Stability against breakup of charges (−1, −1, +4, −1) of masses (1.5, 1.5, 1, 1) in a plane

Four point charges move in a continuous plane, with H = Σ pᵢ²/2mᵢ + Σᵢ<ⱼ qᵢqⱼ/rᵢⱼ and ħ = 1. Particles 1 to 4 have charges −1, −1, +4, −1 and masses 1.5, 1.5, 1, 1. E is the bottom of the spectrum, at zero total momentum, with identical particles symmetric in space. Labels such as 13 name groups of particles. Is there a bound state, and by how much?

All bounds are rounded outwards (lower ones down, upper ones up). Percentages come from the printed numbers and, except the first trial function's, are rounded down.

By the HVZ theorem the continuum starts at the lowest breakup into two fragments. A trial energy proves binding only against lower bounds on those. A fragment with no attraction counts as 0, and a pair with attraction −g/r and ν = 1/mᵢ + 1/mⱼ has −2g²/ν. Triples are bounded below by a verified local energy (Barta) or by their pairs. Upper bounds come from Gaussians or from their own breakups. Rounded outwards:
13, 23: g = 4, ν = 5/3, energy −19.2
34: g = 4, ν = 2, energy −16
123: [−34.901, −34.821], at least 81% below its pair 13
134, 234: [−31.703, −31.611], at least 64% below its pair 13

The breakups, up to symmetry, are:
fragments | their charges | energy
123 + 4 | +2, −1 | [−34.901, −34.821]
134 + 2 | +2, −1 | [−31.703, −31.611]
13 + 24 | +3, −2 | −19.2
12 + 34 | −2, +3 | −16
124 + 3 | −3, +4 | 0
The lowest is 123 + 4. If the lowest breakup has oppositely charged fragments, their 1/r tail binds them. Here every breakup is of that type. So the system is bound whatever a trial function gives.

A first trial function is exp(−Σ aᵢⱼrᵢⱼ²), with a₁₃ = a₂₃ = 6.8, a₃₄ = 3.3 and the rest zero. Its kinetic energy is Σaν ≈ (2 × 6.8 × 5/3 + 3.3 × 2) ≈ 29.3. Each ⟨1/r⟩ is √(2π/Ω), where Ω is the pair's resistance in a network of conductances aᵢⱼ: Ω₁₂ = 0.2941, Ω₁₃ = Ω₂₃ = 0.1471, Ω₁₄ = Ω₂₄ = 0.4501, Ω₃₄ = 0.3030. The potential energy is 4.622 − 8 × 6.536 + 2 × 3.736 − 4 × 4.554 ≈ −58.4. The total, about −29.1, is 17% short of −34.901.

Sums of such Gaussians, symmetrized and with every aᵢⱼ locally optimized as a random search adds terms, under a growing cap on their widths, give in ball arithmetic the upper bounds U. Margins are relative, and rounded down.
Gaussians | U | margin below −34.901 | below −34.821 (no proof) | seconds
1 | −34.6 | −0.863% | −0.635% | 0.02
3 | −40.6 | 16.3% | 16.5% | 0.08
8 | −42.4 | 21.4% | 21.7% | 0.5
20 | −42.825 | 22.7% | 22.9% | 1.2
60 | −42.900 | 22.9% | 23.2% | 2.3
200 | −42.905 | 22.9% | 23.2% | 10

U first passes −34.901 with three Gaussians. The system is bound, by at least 8.00. A separate splitting of H into triples gives E ≥ −44.05, so the binding energy is at most 9.23.

In the last trial state (⟨1/r⟩ is rounded so as to raise the energy, and ⟨r⟩ is uncertified):
pairs | qᵢqⱼ | ⟨1/r⟩ | ⟨r⟩ | ⟨r⟩ of the pair alone
12 | +1 | 5.7338 | 0.290 | –
13, 23 | −4 | 9.1106 | 0.221 | 0.208
14, 24 | +1 | 4.8422 | 0.347 | –
34 | −4 | 7.0858 | 0.288 | 0.250